(s + p)⊗t₁ᵤ pseudo-Jahn–Teller model with a state-dependent frequency: fourth level of a sector

A level |s⟩ (σz = −1) and three degenerate levels |i⟩ (σz = +1) are mixed by three degenerate vibrations aᵢ. Their number of quanta, N = Σaᵢ†aᵢ, has no cut-off, and in units of one quantum
H = N + 0.1σz + 0.5σzN + 0.4Σᵢ(|s⟩⟨i| + |i⟩⟨s|)(aᵢ + aᵢ†).
Enclose the fourth-lowest eigenvalue E among the states that H connects to |s⟩ with no quanta.

Bounds are rounded outwards (lower ones down, upper ones up). Gaps come from the printed numbers.

Rotations and reflections leave one state for each N: (Σaᵢ†²)ʲ on the starting state for N = 2j, and Σaᵢ†|i⟩⟨s| on that for N = 2j+1. Raising an |s⟩ state gives Σaᵢaᵢ† = N + 3 as the squared norm, and lowering it gives N. In this chain d(n) = ⟨n|H|n⟩ and β(n) = ⟨n−1|H|n⟩², counting sites from 0.
d(2j) = 2j − 0.1 − 0.5(2j) = j − 0.1, β(2j) = 0.16(2j).
d(2j+1) = (2j+1) + 0.1 + 0.5(2j+1) = 3j + 1.6, β(2j+1) = 0.16(2j+3).
Thus d = −0.1, 1.6, 0.9, 4.6, 1.9, 7.6, 2.9, 10.6, … and β = 0, 0.48, 0.32, 0.8, 0.64, 1.12, 0.96, 1.44, ….

For any weight q > 0, a link can lower the energy by at most qψ(n)² + (β/q)ψ(n−1)², by a completed square. So H ≥ diag R, with R(n) = d(n) − q(n) − β(n+1)/q(n+1) and q(0) = 0. For the tail, q(2j) = 0.08(2j) and q(2j+1) = 0.5(2j+3) give
R(2j) = j − 0.1 − 0.08(2j) − 0.32 = 0.84j − 0.42,
R(2j+1) = 3j + 1.6 − 0.5(2j+3) − 2 = 2j − 1.9.
Beyond site 7, R(n) ≥ R(8) = 2.94 ≥ x = 2.057, so there the pivots of H − x, eliminated inwards by p(n) = d(n) − x − β(n+1)/p(n+1), are at least q(n). From q(8) = 0.64, rounding down:
p(7): 8.543 − 1.28/0.64 → 6.543
p(6): 0.843 − 1.44/6.543 → 0.622
p(5): 5.543 − 0.96/0.622 → 3.999
p(4): −0.157 − 1.12/3.999 → −0.438
p(3): 2.543 + 0.64/0.438 → 4.004
p(2): −1.157 − 0.8/4.004 → −1.357
p(1): −0.457 + 0.32/1.357 → −0.222
p(0): −2.157 + 0.48/0.222 → 0.005
With three negative pivots, Sylvester's law of inertia allows at most three levels below x, so E ≥ 2.057.

Cutting the chain after site 7 can only raise each level (Ritz). At x = 2.059, rounding up:
p(7): 8.541 → 8.541
p(6): 0.841 − 1.44/8.541 → 0.673
p(5): 5.541 − 0.96/0.673 → 4.115
p(4): −0.159 − 1.12/4.115 → −0.431
p(3): 2.541 + 0.64/0.431 → 4.026
p(2): −1.159 − 0.8/4.026 → −1.357
p(1): −0.459 + 0.32/1.357 → −0.223
p(0): −2.159 + 0.48/0.223 → −0.006
Four are negative, so E < 2.059.

Likewise, with more digits and enough sites to converge, for levels 1 to 5:
level | uncoupled | lower | upper
1 | −0.1 | −0.3832 | −0.3831
2 | 0.9 | 0.5062 | 0.5063
3 | 1.6 | 1.5128 | 1.5129
4 | 1.9 | 2.0581 | 2.0582
5 | 2.9 | 2.5421 | 2.5422
Levels 4 and 5 stay at least 0.483 apart.

Levels 3 to 5 have the mean spacing D ≈ 0.515. Each row is a separate certificate, whose pivots keep more digits than the worked ones.
last site kept | lower (pivots) | upper (chain cut there) | gap/D | time
3 | 1.26 (tail) | 4.82 | 6.9 | 3 ms
4 | 2.057 | 2.069 | 0.023 | 3 ms
5 | 2.0573 | 2.0601 | 0.0054 | 3 ms
7 | 2.05807 | 2.05825 | 3.5e-4 | 3 ms
8 | 2.058188 | 2.058201 | 2.5e-5 | 3 ms
10 | 2.058195087 | 2.058195126 | 7.6e-8 | 3 ms
(tail): set by the least R further out.

The uncertified eigenvector's largest weights are 75.7% on site 1, 13.1% on site 2 and 7.8% on site 0, with ⟨N⟩ ≈ 1.16 and ⟨σz⟩ ≈ 0.530.